Boundary terms in a cluster bound for the pair-hopping model on the two-leg ladder with flux π at n = 1

Spin-½ electrons move on an infinite one-dimensional lattice with sites A and B in each cell. Each cell's bonds, with the far end's cell offset in brackets, are of two types:
  α: A–A(1), with t = 1, W = 0.5; B–B(1), with t = −1, W = 0.5
  β (rungs): A–B, with t = 0.5, W = 0.12
Each site has three bonds.

  H = Σ_bonds [−t T_ij − W P_ij] + Σ_sites (U/2) q_i²,

with T_ij = Σ_σ (c†_iσ c_jσ + h.c.), q_i = n_i − 1 and P_ij = c†_i↑ c†_i↓ c_j↓ c_j↑ + h.c. Here U = 2. There is n = 1 electron per site, and e is the ground-state energy per site.

Take the cluster A0 B0 A1 B1 A2, with sites numbered 1 to 5 in that order. Sites are named by position, so B1 is site B of cell 1. Which equalities between the means of equivalent operators raise its lower bound on e most, starting from equal weights?

Bounds are rounded outwards (lower ones down, upper ones up). Gaps and percentages come from the printed numbers.

Averaging a ground state over the lattice's symmetries keeps its energy and gives equivalent terms equal means. All sites are equivalent. Symmetries may change signs of c, so within a type a hopping on a bond of opposite t counts with a minus sign. So if a cluster operator h has the same total coefficient, for each type of term, as one cell of H, then 2e = ⟨h⟩, which is at least the lowest level λ of h over all sectors of particle number and Sᶻ. Particle–hole symmetry makes a chemical potential unnecessary. A cluster's means refer to the lowest state of h, or to a mixture if there are several. The cluster has the bonds α 13 24 35, β 12 34. Equal weights give
  h = −(2/3)(T_13 + T_35) + (2/3) T_24 − 0.25(T_12 + T_34) + 0.4(q_1² + q_2² + q_3² + q_4² + q_5²) − (1/3)(P_13 + P_24 + P_35) − 0.06(P_12 + P_34),
and e ≥ −1.4155. The largest sector has 100 states. Some of the means that should agree are (uncertified)
  q_1² 0.331, q_2² 0.424, q_3² 0.455, q_4² 0.421, q_5² 0.281;
  T_13 1.390, −T_24 1.894, T_35 1.323;
  P_13 0.224, P_24 0.385, P_35 0.206;
  T_12 0.550, T_34 0.445.

Upper bounds come from trial states. Uncorrelated sites, filled at random so as to minimize just the on-site terms, have energy 0. A Hartree–Fock state with no appreciable local spins and about equal densities on all sites gives e ≤ −0.9968. Matrix-product states of bond dimension 16, 40 and 100 give e ≤ −0.9829, −1.0246 and −1.0320. A gap is the distance from a lower bound to −1.0320, relative to the energy 1.0320 gained over the uncorrelated sites.

If operators F and G are equivalent in the lattice, a multiple of F − G may be added to h, and the best one forces ⟨F⟩ = ⟨G⟩. The sign changes can also make a mean vanish. Such operators are left out here, although forcing them to zero may gain more than any of these relations. We write S_i for the spin at i, X_ij = Σ_σ (c†_iσ c_jσ + h.c.)(n_i,−σ − ½), Y_ij = Σ_σ (c†_iσ c_jσ + h.c.)(n_i,−σ − n_j,−σ)² and S_ij = ½ c†_i σ c_j + h.c. (σ being the Pauli matrices). For the five types of operator whose means disagree most, among simple ones on up to three orbitals, imposing just the most violated relation gives
  −Y_24 − Y_35, with mean 0.771: e ≥ −1.3535;
  −T_24 − T_35, with mean 0.571: e ≥ −1.3605;
  −q_4² T_35 − q_3² T_24, with mean 0.306: e ≥ −1.3931;
  S_3·S_5 − S_2·S_4, with mean 0.186: e ≥ −1.3860;
  q_2² q_4² − q_3² q_5², with mean 0.181: e ≥ −1.3928.
Each step below makes such trials and keeps the best, reoptimizing all coefficients. An arrow is a translation, and ~ another symmetry.
step | F | G | their sites | ⟨F⟩, ⟨G⟩ before | both after | lower bound | its rise as a share of the starting gap
1 | −Y_24 | Y_35 | B0 B1 ~ A1 A2 | 1.822, 1.051 | 1.516 | −1.3535 | 16%
2 | −Y_24 | Y_13 | B0 B1 ~ A0 A1 | 1.516, 0.652 | 1.082 | −1.2931 | 16%
3 | q_3² T_12 | q_5² T_34 | A1 A0 B0 → A2 A1 B1 | 0.531, 0.062 | 0.284 | −1.2521 | 11%
4 | X_32 | X_54 | A1 B0 → A2 B1 | 0.032, −0.135 | 0.003 | −1.2376 | 3.8%
5 | q_3² | q_1² | A1 → A0 | 0.449, 0.288 | 0.414 | −1.2156 | 5.7%
6 | S_1·S_23 | −S_2·S_14 | A0 B0 A1 ~ B0 A0 B1 | −0.151, −0.292 | −0.155 | −1.2084 | 1.9%
7 | −T_24 | T_13 | B0 B1 ~ A0 A1 | 1.452, 1.318 | 1.331 | −1.1999 | 2.2%
8 | q_1² q_3² | q_2² q_4² | A0 A1 ~ B0 B1 | 0.250, 0.139 | 0.205 | −1.1879 | 3.1%
9 | Y_12 | Y_34 | A0 B0 → A1 B1 | 0.632, 0.331 | 0.307 | −1.1800 | 2.1%

At step 4 the largest mismatch, 0.222 between T_12 and T_34, would have gained 0.0061, against 0.0145 for the one kept. Steps 1, 2, 3, 4, 6, 8 and 9 bring in operators that h did not contain. Rounded to three decimals, the final certificate adds to h
  0.294(−Y_24 − Y_35) + 0.081(−Y_24 − Y_13) + 0.444(q_3² T_12 − q_5² T_34) + 0.225(X_32 − X_54) + 0.569(q_3² − q_1²) + 0.146(S_1·S_23 + S_2·S_14) + 0.264(−T_24 − T_13) + 0.365(q_1² q_3² − q_2² q_4²) + 0.072(Y_12 − Y_34).
With 0, 1, 2, … electrons the lowest levels are about 2.00, −0.21, −1.91, −2.342, −2.360, −2.360, −2.360, −2.342, −1.91, −0.21, 2.00. The proved minimum gives e ≥ −2.3600/2 = −1.1800.

Optimizing the weights of H's terms imposes 10 relations and gives −1.1654. Whole families, with R_kij = c†_k↑ c†_k↓ (c_i↓ c_j↑ + c_j↓ c_i↑) + h.c., add to that:
family | more relations | lower bound | share of that gap closed
+ S_k·S_ij | 6 | −1.1609 | 3.4%
+ R_kij | 6 | −1.1618 | 2.7%
+ X_ij | 6 | −1.1619 | 2.6%
+ q_k T_ij | 6 | −1.1626 | 2.1%
+ q_k² T_ij | 11 | −1.1628 | 1.9%
+ q_k² S_i·S_j | 17 | −1.1640 | 1.0%
+ S_i·S_j | 5 | −1.1649 | 0.4%
+ Y_ij | 3 | −1.1651 | 0.2%
+ q_i q_j | 5 | −1.1652 | 0.1%
+ q_i² q_j² | 5 | −1.1652 | 0.1%
+ P_ij | 2 | −1.1653 | 0.1%
+ the families on up to two orbitals together | 26 | −1.1617 | 2.8%
+ the families on up to three orbitals together | 72 | −1.1572 | 6.1%
The first eight families' largest mismatches at the optimized weights are S_2·S_45 0.094 against −S_5·S_23 0.002; R_123 0.195 against R_314 0.149; X_54 0.027 against −X_45 −0.055; q_3 T_45 −0.153 against −q_2 T_14 −0.205; q_4² T_12 0.273 against q_5² T_34 0.212; q_3² S_4·S_5 0.021 against q_1² S_2·S_3 −0.041; S_3·S_4 −0.047 against S_1·S_2 −0.151; −Y_24 1.178 against Y_35 0.961.
The last row took 4 s from a warm start, and the nine chosen relations reach 91% of its gain over their starting point.

The gap 0.1252 of the best bound splits among the terms of H by the difference of their uncertified means (each T as on the first bond of its type):
term | coefficient per site | mean in the bound | in the best trial state | part of the gap
q_i² | 1 | 0.3928 | 0.4081 | 0.015
T_ij on α bonds | −1 | 1.3201 | 1.1596 | 0.161
P_ij on α bonds | −0.5 | 0.1802 | 0.1457 | 0.017
T_ij on β bonds | −0.25 | 0.5502 | 0.8149 | −0.066
P_ij on β bonds | −0.06 | 0.0369 | 0.0655 | −0.002

Result: −1.1572 ≤ e ≤ −1.0320, a gap of 12%. The lower bound comes from adding the families on up to three orbitals together, by a separate certificate that is not shown. The best mean-field energy found, −0.9968, is too high by 0.0352 to 0.1604.